Exactly solvable pieces for the spin-3/2 Heisenberg model on a five-coordinated tetragonal net, J = (1, 1/2, 1/2)

Spins 3/2 sit on an infinite five-coordinated tetragonal net. Its 3D cell has eight sites (A1 to A8), and A7(0,−1,0) is A7 shifted by (0,−1,0) cells. Each cell's 20 bonds form three symmetry classes:
class 1, J₁ = 1: A1–A3, A2–A7, A4–A6, A5–A8 (making dimers)
class 2, J₂ = 1/2: A1–A2, A1–A7(0,−1,0), A2–A3(−1,0,0), A3–A7(1,−1,0), A4–A5(−1,0,0), A4–A8(−1,1,0), A5–A6, A6–A8(0,1,0) (making squares)
class 3, J₃ = 1/2: A1–A5, A1–A5(0,0,−1), A2–A4, A2–A4(0,0,−1), A3–A8, A3–A8(0,0,−1), A6–A7, A6–A7(0,0,1) (making chains)
H = Σ J Sᵢ·Sⱼ counts each bond once, with ħ = 1. Bound the ground-state energy per site, e.

Decimal bounds are rounded outwards (lower ones down, upper ones up). Gaps and percentages come from the printed numbers.

Let cₖ be the mean of ⟨S·S⟩ over class k. The classes have 1/2, 1 and 1 bonds per site, so e = (1/2)c₁ + (1/2)c₂ + (1/2)c₃. An operator inequality on a small piece, averaged over its symmetry copies, constrains c₁, c₂ and c₃ in any state. Minimizing e under such constraints gives a lower bound. A piece's sites are numbered as listed, and a sum of spins shares its letter with its quantum number.

Single bonds allow −15/4 ≤ c₁, c₂, c₃ ≤ 9/4, so e ≥ −45/8, with the optimum c = (−15/4, −15/4, −15/4).

Stars.
(a) On the three-arm star {A1, A2, A3, A7(0,−1,0)}, K = S₂+S₃+S₄ and T = S₁+K give S₁·K = (1/2)T(T+1) − (1/2)K(K+1) − 15/8, with minimum −33/4 at (K, T) = (9/2, 3) (next −27/4 at (7/2, 2), then −21/4 at (5/2, 1)). Its bonds 1–3 (class 1) and 1–2, 1–4 (class 2) give c₁ + 2c₂ ≥ −33/4, which the last optimum's −45/4 violates.
(b) The three-arm star {A1, A3, A5, A5(0,0,−1)} has the levels of (a). Its bonds 1–2 (class 1) and 1–3, 1–4 (class 3) give c₁ + 2c₃ ≥ −33/4, which the last optimum's −45/4 violates.
By (a) and (b), e = (1/4)(c₁ + 2c₂) + (1/4)(c₁ + 2c₃) ≥ −33/16 − 33/16 = −33/8, now at c = (−15/4, −9/4, −9/4).

Complete multipartite pieces.
(c) On the square {A1, A8, A3, A5} (opposite corners first), K = S₁+S₂, L = S₃+S₄ and T = K+L give K·L = (1/2)T(T+1) − (1/2)L(L+1) − (1/2)K(K+1), with minimum −12 at (K, L, T) = (3, 3, 0) (next −11 at (3, 3, 1)). Its bonds 1–3, 2–4 (class 1) and 1–4, 2–3 (class 3) give 2c₁ + 2c₃ ≥ −12, which the last optimum's −12 just meets.
They gain nothing, as c = (−15/4, −9/4, −9/4) still satisfies both inequalities kept for these pieces. The other is 4c₂ ≥ −12, from equal weights on the square {A1, A3(−1,0,0), A2, A7(0,−1,0)} (opposite corners first).

Trial states give upper bounds.
Point the spins in a plane, with A1 at 0°, A2 at 135°, A3 at 180°, A4 at 270°, A5 at 225°, A6 at 90°, A7 at 315°, A8 at 45°, and turn them by 180°, 180° and 0° per cell along the three axes. Then c₁ = (9/4)cos 180°, c₂ = (9/4)cos 135° and c₃ = (9/4)cos 135°, so e ≤ −2.7159.
Put A3, A4, A5 and A7 down and A1, A2, A6 and A8 up in every cell. Then 4 of 4, 4 of 8 and 8 of 8 bonds are antiparallel, so c = (−9/4, 0, −9/4) and e ≤ −9/4 = −2.25.
On each antiparallel bond, with i up and j down, now apply exp(−2iθ SˣᵢSʸⱼ), and write s = sin θ, u = cos θ. These gates commute, and a partner of spin S shortens a site's mean spin by u^(2S). Summing 2S over a site's partners gives m = 12. With g = uᵐ⁻¹, a gated bond's ⟨S·S⟩ is multiplied by gᵢgⱼ + s(gᵢ + gⱼ), and any other's by u^(2S) for each partner that its ends don't share:
  c₁ = −(9/4)u²² − (9/2)su¹¹
  c₂ = −(9/8)u²² + (9/8)u²⁴ − (9/4)su¹¹
  c₃ = −(9/4)u²² − (9/2)su¹¹
At s = 0.11, c ≈ (−2.4309, −0.2434, −2.4309) and e ≤ −2.5526.

Each row keeps the pieces above it, except in the last column. Gaps run from the exact fractions above to the −2.7159 of the coplanar state, relative to its magnitude.
pieces added | inequalities kept for these pieces (the strongest for each left side) | e ≥ | gap | e ≥ from these and single bonds
single bonds | 6 | −5.6250 | 107% | −5.6250
stars | 13 | −4.1250 | 52% | −4.1250
complete multipartite pieces | 2 | −4.1250 | 52% | −4.5000
The last column also rests on:
  for complete multipartite pieces, e = (1/4)(2c₁ + 2c₃) + (1/8)(4c₂) ≥ −3 − 3/2 = −9/2
Of the inequalities kept in all rows together, eleven aren't printed above, as no bound in the table needs them.

So −4.1250 ≤ e ≤ −2.7159. The coplanar state, with c ≈ (−2.25, −1.59099, −1.59099), leaves slack 2.8180 in (a) and 2.8180 in (b). Multiplied by 1/4 and 1/4, that is 50% and 50% of the gap of 1.4091. With e ≤ −2.7159, single bonds and the lettered inequalities force c₁ ≤ 2.069; c₂ ≤ 0.569; c₃ ≤ 0.569.

Varying J₂ alone also uses:
  2c₂ + c₃ ≥ −33/4, from equal weights on the three-arm star {A1, A2, A5, A7(0,−1,0)}
  c₁ + 2c₂ + c₃ ≥ −21/2, from equal weights on the four-arm star {A1, A2, A3, A5, A7(0,−1,0)}
The bound is then a broken line:
J₂ | optimal c | e ≥
0 to 1 | (−15/4, −9/4, −9/4) | −3 − (9/4)J₂
1 to 2 | (−9/4, −3, −9/4) | −9/4 − 3J₂